Proving Temple's hypothesis for ¹Σ⁺, ³Σ⁺ and ³Π in Li₂⁴⁺ beside a charge −1/2 (line, R = 1.25 bohr)

Two electrons move in the continuum around fixed point charges: Li(1), Li(2) and X lie on a line in that order, with spacing R, where R = 1.25. In atomic units Ĥ = h₁ + h₂ + 1/r₁₂, with h = −∇²/2 − 3/r_Li(1) − 3/r_Li(2) + (1/2)/r_X. Energies omit the Coulomb energy among the centres, −(3/2)/1.25 + 9/1.25 − (3/2)/2.5 = 5.4. The point group is C∞v, of whose rotations about the z axis only multiples of 45° are used to sort the states. In each of the sectors ¹Σ⁺ (totally symmetric), ³Σ⁺ and ³Π (transforming like x), the levels are E₀ ≤ E₁ ≤ …, with each multiplet counted once. How much repulsion must a bound on E₁ keep for Temple's inequality to bound E₀?

Bounds are rounded outwards (lower ones and ρ down, upper ones up). Gaps and widths come from the printed numbers, and the gaps are rounded up.

For a normalized ψ of K symmetrized correlated Gaussians, λ = ⟨Ĥ⟩ is an upper bound and r = (Ĥ − λ)ψ is the residual. If λ < ρ ≤ E₁, then (Ĥ − E₀)(Ĥ − ρ) ≥ 0, which gives Temple's E₀ ≥ λ − ‖r‖²/(ρ − λ). Even with half its kinetic energy, h is certified to stay above −12.2. So with T the electrons' kinetic energy and any s > 0, Ĥ + c ≥ (T + s)/2 for c = 24.4 + s/2. Dividing the product by Ĥ + c discounts the residual's short wavelengths, and gives the weighted bound E₀ ≥ λ − μ(ρ + c)/(ρ − λ) for a certified μ ≥ 2⟨r|(T + s)⁻¹|r⟩. Both norms are rounded up far enough to cover the rounding of λ.

The states of h below −1.36 are counted by the eigenvalues above 1 of its Birman–Schwinger kernel. Expanding that in 1518 Sturmians, with a bound on the rest, shows that eigenvalue number 14 is at most 0.954, so there are only 13: 5×σ + 3×π + δ. Gaussian orbitals |i⟩ approximate those, and 3×σ + 2×π more, marked °, allow for correlation. Bounds on their residuals prove h ≥ Σ eᵢ|i⟩⟨i| − 1.36(1 − P), where P projects on all 20. These are the main ones used below, with their radius about the centre of |charge|, their mean inverse distance from each kind of centre (which shows where they sit) and their e:

orbital | √⟨r²⟩ | ⟨1/r_Li(1)⟩ | ⟨1/r_Li(2)⟩ | ⟨1/r_X⟩ | e
1σ | 0.782 | 2.08 | 1.71 | 0.54 | −7.100
2σ | 0.852 | 1.86 | 2.20 | 0.63 | −5.981
1π | 1.32 | 0.90 | 0.86 | 0.48 | −2.989
3σ | 1.89 | 0.81 | 0.63 | 0.41 | −2.430
4σ | 1.6 | 0.96 | 0.95 | 0.49 | −2.233
5σ | 2.1 | 0.65 | 0.74 | 0.72 | −1.883
2π | 1.9 | 0.68 | 0.68 | 0.49 | −1.827
3π | 2.9 | 0.47 | 0.44 | 0.34 | −1.433
6σ° | 1.7 | 1.56 | 0.91 | 0.45 | −1.021
7σ° | 1.4 | 1.48 | 2.08 | 0.59 | −0.819
8σ° | 1.6 | 1.59 | 1.64 | 0.63 | −0.412

Without repulsion a configuration has its bare energy, the sum of its e. A state with an electron outside P is only known to lie above −7.100 − 1.36 = −8.460, a ceiling on every bound from these orbitals. Bazley's projection restores part of the repulsion: by Cauchy–Schwarz, 1/r₁₂ is at least the operator that is (Q r₁₂ Q)⁻¹ on a set Q of configurations and 0 elsewhere, so that replacement lowers every level. A bound is set either by an eigenvalue of the matrix inside Q or by something left outside. Q starts from the lowest two configurations. Each later step adds the lowest one outside if that holds the bound down, and otherwise the one that gains most at that step. The first few give a certificate: with their bare energies D on a diagonal and a rounded matrix M ≥ Q r₁₂ Q, completing squares in D + M⁻¹ − x leaves as many negative ones as there are eigenvalues below x. That is done with the exact M⁻¹ and shown rounded, without terms under 0.0005, and rounding M and x can leave it a little below the table's row for the same configurations. The conclusions use each table's last row, and not these short certificates. Each table also shows how far below λ the two bounds on E₀ fall with that ρ, rounded up.

¹Σ⁺ has 8·9/2 (σ⊗σ) + 5·6/2 (π⊗π) + 1·2/2 (δ⊗δ) = 52 configurations. With K = 256 (25 s), λ = −12.9397905, ‖r‖² = 0.442, s = 5, c = 26.9 and μ = 4.67×10⁻⁶.

added to Q | its bare energy | ρ set by | ρ | ρ − λ | Temple gap | weighted gap
nothing |  | 1σ 2σ | −13.081 | −0.1412095 | no bound | no bound
(1σ)² | −7.100 − 7.100 = −14.200 | 1σ 2σ | −13.081 | −0.1412095 | no bound | no bound
1σ 2σ | −7.100 − 5.981 = −13.081 | (2σ)² | −11.962 | 0.9777905 | 0.453 | 0.0000714
(2σ)² | −5.981 − 5.981 = −11.962 | Q's matrix | −11.670 | 1.2697905 | 0.349 | 0.0000561
1σ 8σ° | −7.100 − 0.412 = −7.512 | Q's matrix | −11.647 | 1.2927905 | 0.342 | 0.0000551
1σ 5σ | −7.100 − 1.883 = −8.983 | Q's matrix | −11.612 | 1.3277905 | 0.333 | 0.0000538
2σ 7σ° | −5.981 − 0.819 = −6.800 | Q's matrix | −11.587 | 1.3527905 | 0.327 | 0.0000529
all 52 |  | Q's matrix | −11.466 | 1.4737905 | 0.300 | 0.0000490

In this order it takes two configurations to lift ρ above λ. For the first three, with x = −11.673:

rows of M | rows of M⁻¹, to four decimals | diagonal of D + M⁻¹ − x
0.954  −0.062  −0.315 | 1.1649  0.0671  0.3401 | −1.3621
−0.062  0.716  0.071 | 0.0671  1.4098  −0.0741 | 0.0018
−0.315  0.071  1.065 | 0.3401  −0.0741  1.0445 | 0.7555

The quadratic form is about −1.362(v₁ − 0.049v₂ − 0.250v₃)² + 0.840(v₃ − 0.068v₂)² + 0.0012v₂². Outside Q nothing is below 1σ 3σ at −9.530, so E₁ ≥ −11.673, against the table's −11.670.

³Σ⁺ has 8·7/2 (σ⊗σ) + 5·4/2 (π⊗π) = 38 configurations. With K = 256 (25 s), λ = −12.2662040, ‖r‖² = 0.434, s = 5, c = 26.9 and μ = 3.33×10⁻⁶.

added to Q | its bare energy | ρ set by | ρ | ρ − λ | Temple gap | weighted gap
nothing |  | 1σ 3σ | −9.530 | 2.7362040 | 0.159 | 0.0000212
1σ 2σ | −7.100 − 5.981 = −13.081 | 1σ 3σ | −9.530 | 2.7362040 | 0.159 | 0.0000212
1σ 3σ | −7.100 − 2.430 = −9.530 | 1σ 4σ | −9.333 | 2.9332040 | 0.148 | 0.0000200
1σ 4σ | −7.100 − 2.233 = −9.333 | Q's matrix | −8.994 | 3.2722040 | 0.133 | 0.0000183
1σ 6σ° | −7.100 − 1.021 = −8.121 | 1σ 5σ | −8.983 | 3.2832040 | 0.133 | 0.0000182
1σ 5σ | −7.100 − 1.883 = −8.983 | Q's matrix | −8.970 | 3.2962040 | 0.132 | 0.0000182
2σ 5σ | −5.981 − 1.883 = −7.864 | Q's matrix | −8.964 | 3.3022040 | 0.132 | 0.0000181
all 38 |  | Q's matrix | −8.950 | 3.3162040 | 0.131 | 0.0000181

Dropping the repulsion already gives ρ > λ. For the first three, with x = −8.995:

rows of M | rows of M⁻¹, to four decimals | diagonal of D + M⁻¹ − x
1.345  −0.021  0.035 | 0.7441  0.0080  −0.0167 | −3.3419
−0.021  1.864  −0.040 | 0.0080  0.5369  0.0138 | 0.0019
0.035  −0.040  1.536 | −0.0167  0.0138  0.6518 | 0.3138

The quadratic form is about −3.342(v₁ − 0.002v₂ + 0.005v₃)² + 0.314(v₃ + 0.044v₂)² + 0.0013v₂². Outside Q nothing is below 1σ 5σ at −8.983, so E₁ ≥ −8.995, against the table's −8.994.

³Π has 8·5 (σ⊗π) + 5·1 (π⊗δ) = 45 configurations. With K = 256 (37 s), λ = −9.321690, ‖r‖² = 0.443, s = 5, c = 26.9 and μ = 2.56×10⁻⁵. This ψ also reaches ³Φ, which Bazley's bound puts above −8.460.

added to Q | its bare energy | ρ set by | ρ | ρ − λ | Temple gap | weighted gap
nothing |  | 2σ 1π | −8.970 | 0.351690 | 1.26 | 0.001306
1σ 1π | −7.100 − 2.989 = −10.089 | 2σ 1π | −8.970 | 0.351690 | 1.26 | 0.001306
2σ 1π | −5.981 − 2.989 = −8.970 | 1σ 2π | −8.927 | 0.394690 | 1.13 | 0.001166
1σ 2π | −7.100 − 1.827 = −8.927 | 1σ 3π | −8.533 | 0.788690 | 0.562 | 0.000597
1σ 3π | −7.100 − 1.433 = −8.533 | ceiling | −8.460 | 0.861690 | 0.515 | 0.000548

Dropping the repulsion already gives ρ > λ. For the first three, with x = −8.42:

rows of M | rows of M⁻¹, to four decimals | diagonal of D + M⁻¹ − x
1.461  −0.021  0.001 | 0.6846  0.0099  0.0006 | −0.9844
−0.021  1.463  −0.176 | 0.0099  0.6915  0.0648 | 0.1415
0.001  −0.176  1.879 | 0.0006  0.0648  0.5383 | 0.0313

The quadratic form is about −0.984(v₁ − 0.010v₂ − 0.001v₃)² + 0.142(v₂ + 0.458v₃)² + 0.0016v₃². Outside Q nothing is below 1σ 3π at −8.533, so E₁ ≥ −8.533.

Below, E₀ is enclosed by λ and the smallest gap. Separate Ritz calculations bound E₁ from above. The width of E₀'s enclosure is given relative to the ionization energy (the ion's ground energy, from a separate trial function, less this level's upper bound: −7.099 + 12.939 = 5.840 for ¹Σ⁺, −7.099 + 12.266 = 5.167 for ³Σ⁺, −7.099 + 9.321 = 2.222 for ³Π).

sector | leading configurations of E₀ → E₁ (uncertified) | E₀ | width | E₁ | E₁ − E₀
¹Σ⁺ | (1σ)² (94%) → 1σ 2σ (96%) | [−12.9398395, −12.9397905] | 0.00084% | [−11.466, −11.283] | [1.473, 1.657]
³Σ⁺ | 1σ 2σ (over 99%) → 1σ 3σ (99%) | [−12.2662221, −12.2662040] | 0.00035% | [−8.95, −8.924] | [3.316, 3.343]
³Π | 1σ 1π (98%) → not identified | [−9.322238, −9.321690] | 0.025% | [−8.46, −8.350] | [0.861, 0.973]

The second Ritz value of ψ's Gaussians, −8.880 in ³Σ⁺ and −8.342 in ³Π, is above E₁ and would be a false ρ. The lowest triplet is ³Σ⁺, as the same methods give ³Π ≥ −9.322238 and at least −8.460 in every other sector.